Size consistency of a 2-RDM bound: 4 electrons in 4 orbitals of triplet sulfine, far from a copy

A. Triplet sulfine (CH₂OS, SMILES C=S=O). Its heavy atoms lie in the xy plane. Bond lengths in Å: S–O 1.48. We keep 4 electrons in 4 localized ROHF/cc-pVDZ orbitals of the triplet, and freeze the other 28. Filled in the mean field: 1 = σ(S–O). Half filled: 2 = πz*(S–O), 3 = p(C). Empty: 4 = σ*(S–O).

B is a copy of A, with orbitals 5, 6, 7 and 8.

H = Σ h_pq E_pq + ½ Σ (pq|rs)(E_pq E_rs − δ_qr E_ps), where E_pq = a_p†a_q + b_p†b_q, and a and b annihilate up and down electrons. Our bounds are for this finite model, defined by these rounded integrals, with h_pq = h_qp, (pq|rs) = (qp|rs) = (rs|pq) and all others zero. All energies are in millihartree.
h11 = −2707, h22 = −1717, h33 = −1153, h44 = −1345, h55 = −2707, h66 = −1717, h77 = −1153, h88 = −1345, h13 = −74, h14 = 183, h34 = 126, h57 = −74, h58 = 183, h78 = 126
(11|11) = 828, (11|22) = 542, (11|33) = 254, (11|44) = 599, (22|22) = 524, (22|33) = 237, (22|44) = 460, (33|33) = 528, (33|44) = 268, (44|44) = 512, (55|55) = 828, (55|66) = 542, (55|77) = 254, (55|88) = 599, (66|66) = 524, (66|77) = 237, (66|88) = 460, (77|77) = 528, (77|88) = 268, (88|88) = 512
(12|12) = 30, (13|13) = 11, (14|14) = 136, (23|23) = 2, (24|24) = 23, (34|34) = 22, (56|56) = 30, (57|57) = 11, (58|58) = 136, (67|67) = 2, (68|68) = 23, (78|78) = 22
(11|13) = 60, (11|14) = −117, (11|34) = −59, (22|13) = 34, (22|14) = −91, (22|34) = −40, (33|13) = −20, (33|14) = 11, (33|34) = 57, (44|13) = 31, (44|14) = −53, (44|34) = −40, (55|57) = 60, (55|58) = −117, (55|78) = −59, (66|57) = 34, (66|58) = −91, (66|78) = −40, (77|57) = −20, (77|58) = 11, (77|78) = 57, (88|57) = 31, (88|58) = −53, (88|78) = −40
(12|23) = 4, (12|24) = −19, (13|14) = −28, (13|34) = −10, (14|34) = 16, (23|24) = −4, (56|67) = 4, (56|68) = −19, (57|58) = −28, (57|78) = −10, (58|78) = 16, (67|68) = −4

A and B are so far apart that they don't interact, but we treat them as one system, with one electron removed, so N = 7. Does the error of a lower bound add over the two, and how cheaply can we bound the energy E of the lowest doublet to within 1.5, using no density matrix that covers a whole molecule? The variational 2-RDM (two-electron reduced density matrix) lower bound, or bootstrap, is a semidefinite program. Its unknowns are the one- and two-body moments (expectation values), and it minimizes ⟨H⟩ under conditions that the true state meets. The moments that it finds, the minimizer, need not be those of any state. They can be taken real, and averaged over spin rotations, the changes of orbitals' signs that leave H unchanged and a common phase of A's orbitals. For an open shell, averaging over rotations makes the program smaller but the bound weaker. We start with the sum rules ⟨N⟩ = 7, ⟨E_pq N⟩ = 7⟨E_pq⟩ and ⟨S²⟩ = ¾, and with ⟨O†O⟩ ≥ 0 for every O that removes two electrons (the P condition), adds two (Q) or moves one (G). At each step we try further conditions, going on to larger ones, up to a limit, if none gains much. We shortlist them by their results, and from that list keep the cheapest that meets the target, or else the cheapest that gains at least nine tenths as much as the best.

For orbital 1, say, α1 = a1†a1, β1 = b1†b1, α1′ = 1 − α1, n1 = E11, m1 = 2 − n1, q1 = n1 − 1, S1 is its spin, and z1, s1 and d1 project on zero, single and double occupation. A configuration lists the number of electrons in each orbital. The upper bound comes from a trial state, here an equal mixture of the two degenerate lowest doublet eigenvectors, at −10943.02. Its main configurations, with their weights rounded down, are 21102010 48.8%, 20102110 48.8%, 20012110 0.35%, 21102001 0.35%, 10112110 0.33%, 21101011 0.33%. Numbers are computed in floating point unless they are called proved. Proved bounds are rounded outwards. Unproved energies and gains can be off by 1 in their last digit, as we round them so that they add up. Working uses the printed numbers, an expectation value given without working uses the unrounded moments, and a 0 may be a small number rounded.

The best way to share the electrons is A with 3 electrons and spin ½, at −5263.20, and B with 4 electrons and spin 1, at −5679.82, or the reverse. On each alone, P, Q and G leave gaps of 1.44 and 0.63, which add up to 2.07. H has no terms that link A and B, so equally good minimizers can differ in the moments that do, and a difference or violation there may cost no energy.

Step 1. P, Q and G give −11011.05, which leaves a gap of 68.03. We show a few of the moments, rounded, in units of 10⁻³. We mostly pick ones that differ a lot from the trial state's, or that a test below depends on.
moment | meaning | trial state | minimizer
s2 | πz*(S–O) of A singly occupied | 500 | 687
s6 | πz*(S–O) of B singly occupied | 500 | 687
q2q3 | excess electrons in πz*(S–O) of A times excess electrons in p(C) of A | 3 | −118
q6q7 | excess electrons in πz*(S–O) of B times excess electrons in p(C) of B | 3 | −118
S2·S6 | spin correlation of πz*(S–O) of A and πz*(S–O) of B | 0 | −121
S3·S7 | spin correlation of p(C) of A and p(C) of B | −496 | −213
E41² | a pair from σ(S–O) of A to σ*(S–O) of A | −108 | −141
Against the trial state, the minimizer changes the terms of H that move no electrons by −56.8. Among the others, it saves most on moving a pair from σ(S–O) of A to σ*(S–O) of A (−4.4), then a pair from σ(S–O) of B to σ*(S–O) of B (−4.4), then an electron from σ(S–O) of A to p(C) of A (−2.5).

From the trial state to the minimizer, A's mean number of electrons goes 3.5000 → 3.5000, its variance 0.2500 → 0.0036 and its squared spin 1.3750 → 1.2794. A's energy changes by −34.015, and B's by −34.015.

At each step we separately build a bound on each molecule's own energy, and may reserve a numbered test for one of them, even if other kinds of test promise more. To find the other numbered tests, we scan thousands of simple inequalities at the minimizer, and pick a few that it breaks, favouring short ones with a large estimated gain.

(1) X = α2 + β2 + α3 + β3 − α1′ − 1 takes integer values, so X(X − 1) ≥ 0.
⟨½X(X − 1)⟩ = ⟨1 + 2 α1′ − α2 − β2 − α3 − β3 − α1′α2 − α1′β2 − α1′α3 − α1′β3 + α2β2 + α2α3 + β2α3 + α2β3 + β2β3 + α3β3⟩ = 1000 + 2(9) − 344 − 344 − 406 − 406 − 9 − 6 − 3 − 1 + 1 + 127 + 64 + 64 + 127 + 2 = −116, which is impossible. The trial state gives 6.5.

(2) X = m5 − q6 − q7 − n8, or 4 less the electrons in molecule B, takes integer values, so X² ≥ X.
⟨X⟩ = ⟨m5 − q6 − q7 − n8⟩ = 17 − (−311) − (−188) − 17 = 499
⟨X²⟩ = ⟨2 + m5 + n8 + 2 z5 − s6 − s7 + 2 d8 − 2 m5q6 − 2 m5q7 − 2 m5n8 + 2 q6q7 + 2 q6n8 + 2 q7n8⟩ = 2000 + 17 + 17 + 2(8) − 687 − 809 + 2(7) − 2(12) − 2(−9) − 2(28) + 2(−118) + 2(−10) + 2(1) = 252
⟨½X(X − 1)⟩ = ½(252) − ½(499) = −123.5, which is impossible. The trial state gives 0.

(3) Let F be the part of H on molecule A.
Diagonalizing it for each number of electrons and spin that can occur there, and rounding down to eighths, shows that F is at least: (0, 0) 0, (1, ½) −2736.375, (2, 0) −4601, (2, 1) −3923.625, (3, ½) −5263.25, (3, 3/2) −4612.625, (4, 0) −5675.375, (4, 1) −5679.875, (4, 2) −4786, (5, ½) −5597.25, (5, 3/2) −5276.5, (6, 0) −5246.625, (6, 1) −4895.375, (7, ½) −4116.5, (8, 0) −2460.
With X = n1 + n2 + n3 + n4 − 4, it follows that F ≥ L = −5680.25 − 417 X. This is a subsystem constraint.
As plain numbers, the minimizer has ⟨F⟩ = −5505.53 and ⟨X⟩ = −0.5, so ⟨F − L⟩ = −5505.53 + 5680.25 + 417(−0.5) = −33.78, which is impossible. The trial state gives 0.24.

Erdahl's T1 condition is ⟨O†O + OO†⟩ ≥ 0 for any sum O of products of three annihilators. The three-body terms cancel. T2 is like T1, but for products of a creator followed by two annihilators. Braces limit O to some orbitals. Three sets in braces give the orbitals for each of O's three factors. Doublet or quartet limits O to that spin. We can ask that a few orbitals have a positive reduced density matrix, with only the electron numbers and spins that the other orbitals can complete. Its higher moments are new unknowns, shared with any other condition on those orbitals.
A condition's cost is its number of Lagrange multipliers: one for an equation or inequality, and r(r + 1)/2 for each spin block with r rows, which makes 6304 for P, Q and G. Its least eigenvalue is that of its matrix at the current minimizer, in the moments' units, with a row for each distinct product of operators. Its gain is the rise in the bound when we add it and solve again. A density matrix has a row for each allowed state. Higher moments are chosen to make the least eigenvalue as large as possible, even where kept conditions share them.
We usually include T1 or T2 on one whole molecule, drawn at random. To search for good orbitals for another condition, we estimate the gains of many choices, solve with up to three of the most promising, and list the best. Other candidates may just take the orbitals of a numbered test. In all we solve with 15 conditions, and list 10.
condition | cost | least eigenvalue | gain
(3) alone | 1 | – | 33.70
(1) alone | 1 | – | 25.36
(2) alone | 1 | – | 52.45
density matrix of {5,7,8} | 105 | −0.37 | 3.05
(1) for every choice of orbitals | 168 | – | 47.57
T2 on {5,7,8}†{5,8}{6,8} | 276 | −4.4 | 1.25
quartet T2 on {1,2,3,4} | 300 | −5.2 | 2.33
quartet T1 on {1,2,4,5,6,7,8} | 630 | −6.5 | 1.25
T1 on {1,2,3,4,5} | 875 | −7.9 | 3.30
T2 on {5,6,7,8} | 2380 | −5.2 | 2.57
We keep (2) alone, and the gap falls to 15.58.

Step 2.
moment | meaning | trial state | minimizer
s6 | πz*(S–O) of B singly occupied | 500 | 572
m5q6 | holes in σ(S–O) of B times excess electrons in πz*(S–O) of B | −6 | 15
S1·S3 | spin correlation of σ(S–O) of A and p(C) of A | 0 | −10
S2·S6 | spin correlation of πz*(S–O) of A and πz*(S–O) of B | 0 | −102
E41² | a pair from σ(S–O) of A to σ*(S–O) of A | −108 | −160

A's mean number of electrons goes 3.5000 → 3.5000, its variance 0.2500 → 0.2500 and its squared spin 1.3750 → 1.3551. A's energy changes by −7.79, and B's by −7.79.

(4) X = α6 + α8 − α5′ takes integer values, so X(X − 1) ≥ 0.
⟨½X(X − 1)⟩ = ⟨α5′ − α5′α6 − α5′α8 + α6α8⟩ = 9 − 9 − 8 + 1 = −7, which is impossible. The trial state gives 0.3.

(5) The spin of p(C) of A can couple to σ(S–O) of A only while that holds one electron, and S1·S3 is −¾ in a singlet and ¼ in a triplet. So S1·S3 ≥ −¾ s1.
⟨¾ s1 + S1·S3⟩ = ¾(2) + (−10) = −8.5, which is impossible. The trial state gives 3.

(6) Let F be the part of H on molecule B.
Diagonalizing it for each number of electrons and spin that can occur there shows that F is at least: (0, 0) 0, (1, ½) −2736.375, (2, 0) −4601, (2, 1) −3923.625, (3, ½) −5263.25, (3, 3/2) −4612.625, (4, 0) −5675.375, (4, 1) −5679.875, (4, 2) −4786, (5, ½) −5597.25, (5, 3/2) −5276.5, (6, 0) −5246.625, (6, 1) −4895.375, (7, ½) −4116.5, (8, 0) −2460.
With X = n5 + n6 + n7 + n8 − 4 and T = S5 + S6 + S7 + S8, it follows that F ≥ L = −5675.875 − 290 X + 123 X² − 2 T².
As plain numbers, the minimizer has ⟨F⟩ = −5479.3, ⟨X⟩ = −0.5, ⟨X²⟩ = 0.5 and ⟨T²⟩ = 1.3551, so ⟨F − L⟩ = −5479.3 + 5675.875 + 290(−0.5) − 123(0.5) + 2(1.3551) ≈ −7.21, which is impossible. The trial state gives 0.61.

We solve with 16 conditions, and list 11.
condition | cost | least eigenvalue | gain
(6) alone | 1 | – | 6.82
(4) alone | 1 | – | 2.24
density matrix of {1,3} | 15 | −1.5 | 0.57
(5) for every choice of orbitals | 56 | – | 1.34
(1) for every choice of orbitals | 168 | – | 5.32
T1 on {1,5}{2,6}{4,8} | 172 | −6.9 | 4.74
T1 on {1,2,3,4} | 220 | −8.4 | 5.49
quartet T1 on {1,2,3,4,5,6,8} | 630 | −7.4 | 6.08
quartet T2 on {1,2,3,5}†{1,5,7,8}{3,5,7,8} | 820 | −6.0 | 1.28
T2 on {1,2,3}†{1,5}{3,7,8} | 837 | −6.0 | 1.30
T1 on {1,2,5,6,8} | 875 | −7.4 | 4.14
We keep (6) alone, and the gap falls to 8.76.

Step 3. The unit is now 10⁻⁴.
moment | meaning | trial state | minimizer
s6 | πz*(S–O) of B singly occupied | 5000 | 6186
z1 | σ(S–O) of A empty | 33 | 85
S2·S6 | spin correlation of πz*(S–O) of A and πz*(S–O) of B | 0 | −1028
S3·S4 | spin correlation of p(C) of A and σ*(S–O) of A | 2 | −85
E85² | a pair from σ(S–O) of B to σ*(S–O) of B | −1080 | −1748

A's mean number of electrons goes 3.5000 → 3.4593, its variance 0.2500 → 0.2483 and its squared spin 1.3750 → 1.3020. A's energy changes by +8.91, and B's by −17.67.

(7) The spin of σ(S–O) of A can't pair fully with πz*(S–O) of A, p(C) of A and σ(S–O) of B at once. They have spin j ≤ 3/2, and its product with a spin ½ is at least −(j + 1)/2. So S1·(S2 + S3 + S5) ≥ −(5/4) s1.
⟨(5/4) s1 + S1·S2 + S1·S3 + S1·S5⟩ = (5/4)(15) + (−22) + (−68) + (−3) ≈ −74, which is impossible. The trial state gives 50. Mixing in 74/124 ≈ 60% of the trial state would repair it, so alone it can close at most that much of the gap.

(8) Let T = S1 + S3 + S4, the spin of σ(S–O) of A, p(C) of A and σ*(S–O) of A, and X = s3 − s1 − s4. If just 3 is singly occupied, X = 1 and a spin is left over, so T² ≥ ¾. Otherwise X ≤ 0. So T² ≥ ¾X.
⟨T² − ¾X⟩ = ⟨(3/2) s1 + (3/2) s4 + 2 S1·S3 + 2 S1·S4 + 2 S3·S4⟩ = (3/2)(15) + (3/2)(65) + 2(−68) + 2(−5) + 2(−85) = −196, which is impossible. The trial state gives 130. So alone it can close at most 196/326 ≈ 60% of the gap.

(9) Let F be the part of H on molecule B.
Diagonalizing it for each number of electrons and spin that can occur there shows that F is at least: (0, 0) 0, (1, ½) −2736.375, (2, 0) −4601, (2, 1) −3923.625, (3, ½) −5263.25, (3, 3/2) −4612.625, (4, 0) −5675.375, (4, 1) −5679.875, (4, 2) −4786, (5, ½) −5597.25, (5, 3/2) −5276.5, (6, 0) −5246.625, (6, 1) −4895.375, (7, ½) −4116.5, (8, 0) −2460.
With X = n5 + n6 + n7 + n8 − 4 and T = S5 + S6 + S7 + S8, it follows that F ≥ L = −6115 − 619 X + 69 X² + 217 T².
As plain numbers, the minimizer has ⟨F⟩ = −5489.18, ⟨X⟩ = −0.4593, ⟨X²⟩ = 0.4593 and ⟨T²⟩ = 1.4984, so ⟨F − L⟩ = −5489.18 + 6115 + 619(−0.4593) − 69(0.4593) − 217(1.4984) ≈ −15.33, which is impossible. The trial state gives 1.11.

We solve with 17 conditions, and list 12.
condition | cost | least eigenvalue | gain
(7) alone | 1 | – | 0.27
(8) alone | 1 | – | 0.37
(9) alone | 1 | – | 0.14
T1 on {1,2}{1,2,3}{1,2,4} | 115 | −77 | 5.01
(8) for every choice of orbitals | 168 | – | 0.37
quartet T1 on {1,2,3,4,5,7} | 210 | −77 | 3.99
quartet T2 on {1,3,4,6}†{1,3,4}{2,3,4} | 300 | −62 | 1.97
quartet T1 on {1,2,3,4,5,6,8} | 630 | −87 | 4.03
T2 on {1,3,4,6,7}†{1,3}{1,4} | 750 | −66 | 2.31
density matrix of {1,3,4,6} | 944 | −3.4 | 3.02
density matrix of {1,2,3,5} | 944 | −1.5 | 1.96
T2 on {5,6,7,8} | 2380 | −84 | 0.02
We keep T1 on {1,2}{1,2,3}{1,2,4}, and the gap falls to 3.75.

Step 4.
moment | meaning | trial state | minimizer
q7 | excess electrons in p(C) of B | −31 | −759
s2 | πz*(S–O) of A singly occupied | 5000 | 5717
s7 | p(C) of B singly occupied | 9957 | 9236
m5q6 | holes in σ(S–O) of B times excess electrons in πz*(S–O) of B | −58 | 344
E85² | a pair from σ(S–O) of B to σ*(S–O) of B | −1080 | −1819
Against the trial state, the minimizer changes the terms of H that move no electrons by +8.6. Among the others, it saves most on moving a pair from σ(S–O) of B to σ*(S–O) of B (−10.1).

A's mean number of electrons goes 3.5000 → 3.5350, its variance 0.2500 → 0.2488 and its squared spin 1.3750 → 1.4045. A's energy changes by −17.52, and B's by +13.77.

(10) This tests the amplitude for moving an electron from p(C) of A to σ*(S–O) of A with the T2 operators u = b4†a2b2 and v = b3†a2b2, writing (u,v) for ⟨u†v + vu†⟩.
(u,u) = ⟨α2β2β4′ + α2′β2′β4⟩ = ⟨β4 + α2β2 − α2β4 − β2β4⟩ = 86 + 9 − 36 − 32 = 27
(v,v) = ⟨α2β2β3′ + α2′β2′β3⟩ = ⟨β3 + α2β2 − α2β3 − β2β3⟩ = 4784 + 9 − 881 − 1759 = 2153
(u,v) = ⟨b4†b3 − b4†b3α2 − b4†b3β2⟩ = −245 − 27 − 65 = −337
For O = 8u + v, (O,O) = 64(27) + 2153 + 16(−337) = −1511, which is impossible. The trial state gives 2182. So alone it can close at most 1511/3693 ≈ 41% of the gap.

(11) X = α6 + β6 + α8 − α5′ − β5′ takes integer values, so X(X − 1) ≥ 0.
⟨½X(X − 1)⟩ = ⟨α5′ + β5′ + α5′β5′ − α5′α6 − β5′α6 − α5′β6 − β5′β6 − α5′α8 − β5′α8 + α6β6 + α6α8 + β6α8⟩ = 184 + 184 + 103 − 181 − 175 − 175 − 181 − 99 − 94 + 7 + 3 + 4 = −420, which is impossible. The trial state gives 34.

(12) Let F be the part of H on molecule A.
Diagonalizing it for each number of electrons and spin that can occur there shows that F is at least: (0, 0) 0, (1, ½) −2736.375, (2, 0) −4601, (2, 1) −3923.625, (3, ½) −5263.25, (3, 3/2) −4612.625, (4, 0) −5675.375, (4, 1) −5679.875, (4, 2) −4786, (5, ½) −5597.25, (5, 3/2) −5276.5, (6, 0) −5246.625, (6, 1) −4895.375, (7, ½) −4116.5, (8, 0) −2460.
With X = n1 + n2 + n3 + n4 − 4 and T = S1 + S2 + S3 + S4, it follows that F ≥ L = −5675.875 − 290 X + 123 X² − 2 T².
As plain numbers, the minimizer has ⟨F⟩ = −5489.03, ⟨X⟩ = −0.465, ⟨X²⟩ = 0.465 and ⟨T²⟩ = 1.4045, so ⟨F − L⟩ = −5489.03 + 5675.875 + 290(−0.465) − 123(0.465) + 2(1.4045) ≈ −2.39, which is impossible. The trial state gives 0.61. So alone it can close at most 2.39/3 ≈ 80% of the gap.

We solve with 13 conditions, and list 10.
condition | cost | least eigenvalue | gain
(10) alone | 1 | – | 0.15
(12) alone | 1 | – | 2.34
density matrix of {2,3,4} | 105 | −6.0 | 0.78
(11) for every choice of orbitals | 168 | – | 0.09
quartet T2 on {1,3,4}†{1,4,5}{3,4,5} | 171 | −20 | 0.55
T2 on {1,2,3}†{1}{2,3,4} | 216 | −24 | 0.69
T1 on {1,5}{4,6}{1,3,4,6} | 289 | −165 | 0.28
quartet T1 on {2,3,4,5,6,7,8} | 630 | −95 | 0.06
T1 on {1,2,4,5,6} | 875 | −165 | 0.30
T2 on {5,6,7,8} | 2380 | −84 | 0.01
We keep (12) alone, and the gap falls to 1.41.

In place of our additions, the density matrices of {1,2,3,4} and {5,6,7,8} would treat each molecule exactly, cost 1888 and leave 0.00. Since H conserves A's number of electrons, we could also fix it with further sum rules, and take the least of the bounds for all possible numbers. For those nearest the trial state's, P, Q and G alone then give −10199.30 for 2, −10945.19 for 3, −10945.19 for 4 and −10199.30 for 5.

T2′ extends T2 by letting each of its two squares add its own single annihilators, on any of the same orbitals, to O.
Our four additions cost 118, and meet the target. Leaving out each addition in turn would lose 61.09, 7.23, 0.13 and 2.34. For comparison, P, Q and G would leave 61.34 with all of T1 at a cost of 15792, or 60.88 with all of T2′ at a cost of 164856.

For the member of the multiplet with Sz = S, which S₊ annihilates, instead of the average over rotations, P, Q and G alone would cost 18200 and leave an energy gap of 67.06.

For the conditions that we kept, the Lagrange multipliers write H as a constant plus terms with nonnegative expectation values (a sum-of-squares certificate, too long to print). Rounding them and the trial state, checking in exact arithmetic and rounding the result outwards proves −10944.44 ≤ E ≤ −10943.02.
Evaluating the certificate in the trial state shows where the remaining gap is, rounded so as to add up: 0.03 in P, 0.06 in Q, 0.10 in G, 0.60 in (6), 0.01 in T1 on {1,2}{1,2,3}{1,2,4} and 0.61 in (12). The other condition has under 0.01.